Band bottom of a centred rectangular array of quantum dots with plane group cm

A particle in the infinite continuum has H = −∇²/(4π²) + V. The cell is spanned by perpendicular vectors of lengths 1 and 1.5, with the extra translation (1/2, 1/2). With centres in fractional coordinates, V = −2.5 in a disc of radius 0.13 centred at (0, 0); V = −5 in discs of radius 0.06 centred at (0.2, 0.8) and (0.3, 0.3); and V = 0 elsewhere. Bound its least energy E₀.

Bounds are rounded outwards (lower ones down, upper ones up), and each term in a sum's upper bound is rounded up. Percentage widths come from the printed numbers.

The discs fill f = 2×π×0.13²/1.5 ≈ 0.07079 and 4×π×0.06²/1.5 ≈ 0.03016 of the cell. So ⟨V⟩ ≈ −0.3278, its variance is σ² ≈ 1.089, and −5 ≤ E₀ ≤ −0.327. Wave vectors are listed in the reciprocal basis, so exp(2πi G·r) is periodic for integers G = (h, j) with h + j even, and |G|² = h² + (4/9)j². The ground state is periodic, and every wave but the constant has kinetic energy t = |G|² ≥ 13/9. Temple's bound fails, since 13/9 − 5 doesn't exceed ⟨V⟩. Capping all those t at 13/9 lowers H to 13/9 + V minus 13/9 times the projector on the constant. So E is a lower bound if 13/9 + V − E is positive, with harmonic mean at least 13/9. At E = −3.618 that mean is 1/(0.07079/(13/9 + 1.118) + 0.03016/(13/9 − 1.382) + 0.89905/(13/9 + 3.618)) ≈ 1.4531.

The Fourier coefficients are V(G) = Σ V f F S, where F = 2J₁(x)/x at x = 2π|G| × radius, and S is the mean of exp(−2πi G·r) over the centres. Let w sum |V(G)|² over a set of equivalent G, so that by Parseval the w total σ². Off the constant, H ≥ t − 5, so by the Schur complement any E below −32/9 with Σ w/(t − 5 − E) ≤ ⟨V⟩ − E is a lower bound. Try E = −3.596, with F and w calculated from unrounded values:

G | count | t | x | F | S | w | w/(t − 1.404) ≤
(1, 1) | 4 | 13/9 | 0.98, 0.45 | 0.884, 0.975 | 1, 0.095 + 0.294i | 0.123783 | 3.0606
(0, 2) | 2 | 16/9 | 1.09, 0.50 | 0.859, 0.969 | 1, −0.809 + 0.588i | 0.01703 | 0.0456
(2, 0) | 2 | 4 | 1.63, 0.75 | 0.702, 0.931 | 1, −0.809 | 0.000226 | 0.0001
(1, 3) | 4 | 5 | 1.83, 0.84 | 0.637, 0.914 | 1, −0.25 − 0.182i | 0.02703 | 0.0076
(2, 2) | 4 | 52/9 | 1.96, 0.91 | 0.590, 0.901 | 1, 0.655 − 0.476i | 0.16608 | 0.0380
(0, 4) | 2 | 64/9 | 2.18, 1.01 | 0.513, 0.879 | 1, 0.309 − 0.951i | 0.066511 | 0.0117
(3, 1) | 4 | 85/9 | 2.51, 1.16 | 0.394, 0.841 | 1, −0.25 − 0.769i | 0.04390 | 0.0055
(2, 4) | 4 | 100/9 | 2.72, 1.26 | 0.319, 0.815 | 1, −0.25 + 0.769i | 0.03844 | 0.0040

The remaining 0.606, or 56% of σ², has t ≥ 109/9 and adds at most 0.0566. The total, 3.2297, is under ⟨V⟩ − E ≥ 3.2682, so E₀ ≥ −3.596, which beats −3.618.

Now keep all waves below t = Λ, and write [g] for a function's matrix in them. Schur's bound subtracts ([V²] − [V]²)/(Λ − 5 − E) from [V]. Capping the kinetic energy at Λ replaces [V] by [1/(Λ + V − E)]⁻¹ − Λ + E, since a positive g is at least [1/g]⁻¹. Either way, E is a lower bound if t plus that matrix has no eigenvalue below E.

waves | Λ | Ritz (upper) | Schur | capped | width/(⟨V⟩ − E₀) | time
1 | 13/9 | −0.32 | −3.87 | −3.62 | 1314% | 4 ms
7 | 4 | −0.43 | −2.03 | −1.65 | 486% | 4 ms
23 | 100/9 | −0.53 | −0.71 | −0.66 | 52% | 5 ms
69 | 277/9 | −0.571 | −0.594 | −0.592 | 8.4% | 13 ms
201 | 85 | −0.5781 | −0.5817 | −0.5816 | 1.4% | 0.1 s
597 | 256 | −0.57890 | −0.57957 | −0.57956 | 0.26% | 2.1 s

So −0.57956 ≤ E₀ ≤ −0.57890. The table's percentages take ⟨V⟩ − E₀ as 0.2511. From 69 waves on, the width falls about as Λ^−1.6. The Ritz state has kinetic energy 0.34, and 26% and 5.3% of its weight in the two sets of discs, which fill 7.1% and 3.0%.

Second-order perturbation theory has Σw/t ≈ 0.08570 + 0.00958 + 0.00006 + 0.00541 + 0.02874 + 0.00935 + 0.00465 + 0.00346, plus at most 0.0501. Its energy, in [−0.525, −0.474], is provably too high.

At other strengths:

V scaled by | ⟨V⟩ | capped, one wave | E₀ from 201 waves
−1 | 0.328 | 0.100 | [0.2114, 0.2126]
0.25 | −0.082 | −0.201 | [−0.0937, −0.0935]
1 | −0.328 | −3.618 | [−0.5816, −0.5781]
4 | −1.311 | −18.603 | [−6.33, −6.06]